Two strictly correlated electrons in a dome-shaped dot with a dome-shaped core

In the continuous plane, two electrons have a density ρ that is the sum of a part ∝ (1 − r²/4) for r < 2, holding 1.2, and a part ∝ (1 − r²/100)² for r < 10, holding 0.8. Pairs at distance d repel with w = 1/d. V is the least mean repulsion of any plan, a joint distribution of the two positions with density ρ.

Bounds on the repulsion are rounded outwards (lower ones down, upper ones up). Gaps come from the printed numbers.

The distance is at most r₁ + r₂, with equality on opposite sides of the centre. Its mean is therefore at most ∫rρ = 1.2·(16/15) + 0.8·(32/7) = 864/175, and as w is falling and convex, V ≥ w(∫rρ) ≥ 0.202. Placing the second electron at −r₁ gives V ≤ ∫ρ/(4r) ≤ 0.464. Convexity also makes it best to match small radii with large ones, since swapping partners brings two distances closer together whenever one pair has both larger radii. With N(r) the mean number within r, the optimal plan has N(r₁) = t and N(r₂) = 2 − t, for t uniform in (0, 1). The two radii meet at r = 1.47.

To bound its energy, cut t into K equal slices. Since w is convex, a pair's mean repulsion in a slice is at least w at its mean distance (Jensen), and at most the chord of w there, drawn across all distances that the positions' ranges allow (w at the least, if they are unbounded). For K = 5, with the chords from unrounded radii:
t | inner radius | outer radius | mean distance | repulsion ≥ | ≤
0 to 0.2 | 0 to 0.578 | 6.08 to 10.0 | 0.382 + 7.22 | 0.1315 | 0.1409
0.2 to 0.4 | 0.578 to 0.837 | 4.54 to 6.08 | 0.713 + 5.29 | 0.1665 | 0.1704
0.4 to 0.6 | 0.837 to 1.05 | 3.02 to 4.54 | 0.947 + 3.80 | 0.2106 | 0.2180
0.6 to 0.8 | 1.05 to 1.26 | 1.74 to 3.02 | 1.156 + 2.216 | 0.2965 | 0.3096
0.8 to 1 | 1.26 to 1.47 | 1.47 to 1.74 | 1.3643 + 1.5984 | 0.3375 | 0.3398

Averaging over the slices, with the last upper bound standing for V in gap/V:
K | V ≥ | V ≤ | gap/V | time
1 | 0.202 | 0.474 | 118% | <0.01 s
2 | 0.223 | 0.268 | 20% | <0.01 s
5 | 0.22852 | 0.23574 | 3.1% | <0.01 s
20 | 0.22971 | 0.23021 | 0.22% | 0.02 s
100 | 0.2297880 | 0.2298107 | 0.0099% | 0.08 s
500 | 0.22979162 | 0.22979271 | 0.00047% | 0.4 s

The dual certificate is the Kantorovich potential u, with u′(r) = w′(r + f), where f is the partner's radius, and u(∞) = 0. Then u(r₁) + u(r₂) − w(d) is greatest on the plan, where it equals 0.478, so V = ∫ρu − 0.478. Uncertified values:
r | N(r) | f | w(r + f) | u(r) | u(f)
0.13 | 0.011 | 8.74 | 0.113 | 0.476 | 0.114
0.28 | 0.048 | 7.79 | 0.124 | 0.474 | 0.127
0.5 | 0.151 | 6.53 | 0.142 | 0.470 | 0.150
0.72 | 0.303 | 5.26 | 0.167 | 0.465 | 0.180
0.89 | 0.447 | 4.199 | 0.197 | 0.459 | 0.215
1.1 | 0.645 | 2.63 | 0.268 | 0.449 | 0.297
1.2 | 0.743 | 1.86 | 0.327 | 0.439 | 0.365
1.4 | 0.934 | 1.55 | 0.339 | 0.417 | 0.400
1.5 | 1.023 | 1.45 | 0.339 | 0.405 | 0.412
2.1 | 1.301 | 1.16 | 0.307 | 0.341 | 0.444
4.5 | 1.594 | 0.843 | 0.187 | 0.204 | 0.461
6.5 | 1.846 | 0.505 | 0.143 | 0.150 | 0.470